Magnetization steps of spins 1 on a polyhedron of 4 triangles and 9 quadrilaterals

All 13 sites have spin s = 1. H = Σ J Sᵢ·Sⱼ over 24 bonds:
J = 1 on the path 1–2–…–13, 1–4, 1–6, 2–7, 3–10, 3–12, 5–8, 5–12, 7–10, 8–13, 9–11, 9–13, 11–13
Bound the lowest energy E(S) of each total spin. With M the total Sᶻ, which M are provably the ground state's in H − hM?

Bounds on E(S) are rounded outwards (lower ones down, upper ones up), and the largest ε is rounded up. Gaps, steps and percentages come from the printed numbers.

The polarized state has E(13) = 24×1 = 24. A magnon Σ uᵢS⁻ᵢ lowers this by ε if εuᵢ = Σⱼ J sⱼ(uᵢ − uⱼ). Here Σⱼ J sⱼ is 3 on {1,2,4,6} and 4 on {3,5,7…13}, which leads to ε(ε⁴ − 16ε³ + 86ε² − 176ε + 104)(ε⁴ − 16ε³ + 92ε² − 224ε + 194)² = 0. The largest ε is the top root of ε⁴ − 16ε³ + 86ε² − 176ε + 104, just under 7.0205. With each spin split into 2s spins 1/2, magnons are bosons whose hard cores and SᶻSᶻ repulsion (J > 0) only raise the energy, so E(13 − k) ≥ 24 − 7.0205k, and ε is the saturation field.

For S = 11, split H − 6.5M into solvable pieces, whose minima add up to a lower bound. S(A) sums the spins on the sites A, and a ⊗ b → c gives the sizes of two spins and of their sum. M′ is a piece's own M:
  S₁·S₂ − 2M′ is least at 1 ⊗ 1 → 1: −1 − 2×1 = −3; likewise S₁·S₄ and S₁·S₆
  0.5 S₃·S₁₀ − M′ is least at 1 ⊗ 1 → 1: 0.5×(−1) − 1×1 = −1.5; likewise S₃·S₁₂, S₅·S₈, S₅·S₁₂, S₇·S₈ and S₇·S₁₀
  0.5 S₃·S(2,4) − 1.5M′ is least at 1 ⊗ 2 → 2: 0.5×(−1) − 1.5×2 = −3.5; likewise S₅·S(4,6) and S₇·S(2,6)
  0.5 S(8,9,13)² − 3M′ is least at spin 2: 0.5×6 − 3×2 = −3; likewise S(9,10,11)² and S(11,12,13)²
  0.5 S(2,10)·S(3,7) − 1.5M′ is least at 2 ⊗ 2 → 2: 0.5×(−3) − 1.5×2 = −4.5; likewise S(3,5)·S(4,12) and S(5,7)·S(6,8)
Bonds in several pieces get their full J: 2×0.5 = 1 on 2–3, 3–10 (and bonds equivalent by symmetry). The pieces' fields total 3×2 = 6 on 1; 2 + 3×1.5 = 6.5 on 2, 4, 6; 3×1.5 + 2×1 = 6.5 on 3, 5, 7; 3 + 1.5 + 2×1 = 6.5 on 8, 10, 12; 2×3 = 6 on 9, 11, 13. The field missing on single spins costs at most 4×0.5×1 = 2. Subtract the squares' s(s+1) terms, 9. The sum is −3×3 − 6×1.5 − 3×3.5 − 3×3 − 3×4.5 − 2 − 9 = −62, so at M = S, E(S) ≥ −62 + 6.5S.

A moment bound minimizes ⟨H⟩ requiring only ⟨O†O⟩ ≥ 0 for spin polynomials O of a given degree, and that S² acts as S(S+1) in the moments used. From degree 2 it also uses two facts about a sector's lowest state: ⟨[H, Sᵢ·Sⱼ×Sₖ]⟩ = 0, and ⟨[O, [H, O]]⟩ ≥ 0 for O = Σ c Sᵢ·Sⱼ. At S = 11 the sizes are 20 (<0.1 s) and 602 (0.9 s) moments. Certified bounds on E(S), with the pieces retuned for each S:
S | multiplets | magnons ≥ | pieces ≥ | degree 1 ≥ | degree 2 ≥ | trial ≤
12 | 12 | 16.979 | 16.750 | 0.386 | 16.766 | 16.980
11 | 78 | 9.959 | 9.500 | −5.622 | 10.175 | 10.497
10 | 351 | 2.938 | 3.000 | −11.058 | 4.204 | 4.610
9 | 1209 | −4.082 | −2.947 | −15.935 | −1.162 | −0.697
8 | 3354 | −11.103 | −8.572 | −20.293 | −5.940 | −5.435
7 | 7722 | −18.123 | −13.000 | −24.159 | −10.148 | −9.617
6 | 15,015 | −25.144 | −17.000 | −27.535 | −13.803 | −13.250
5 | 24,882 | −32.164 | −21.000 | −30.425 | −16.923 | −16.329
4 | 35,178 | −39.185 | −24.750 | −32.830 | −19.521 | −18.918
3 | 42,042 | −46.205 | −26.834 | −34.752 | −21.597 | −21.074
2 | 41,262 | −53.226 | −28.000 | −36.192 | −23.144 | −22.654
1 | 30,537 | −60.246 | −28.000 | −37.152 | −24.152 | −23.672
0 | 11,298 | −67.267 | −28.000 | −37.579 | −24.533 | −24.142

Relative to the spectrum's width, about 24 + 24.142 = 48.142, the worst gaps to the trial energies are 90% for magnons (at S = 0), 12% for pieces (at S = 4), 34% for degree 1 (at S = 12) and 1.3% for degree 2 (at S = 4).

M = S is lowest wherever its trial energy − hS is below the lower bound − hS′ of every other spin S′. That proves these steps below saturation:
  M = 11 between h = 10.497 − 4.204 = 6.293 and 16.979 − 10.497 = 6.482
  M = 12 between h = 16.98 − 10.175 = 6.805 and 24 − 16.98 = 7.02
The widest of these, at 12/13 of the full M, spans 3.1% of the saturation field. The table leaves M = 0, 1, 2, 3, 4, 5, 6, 7, 8, 9 and 10 undecided.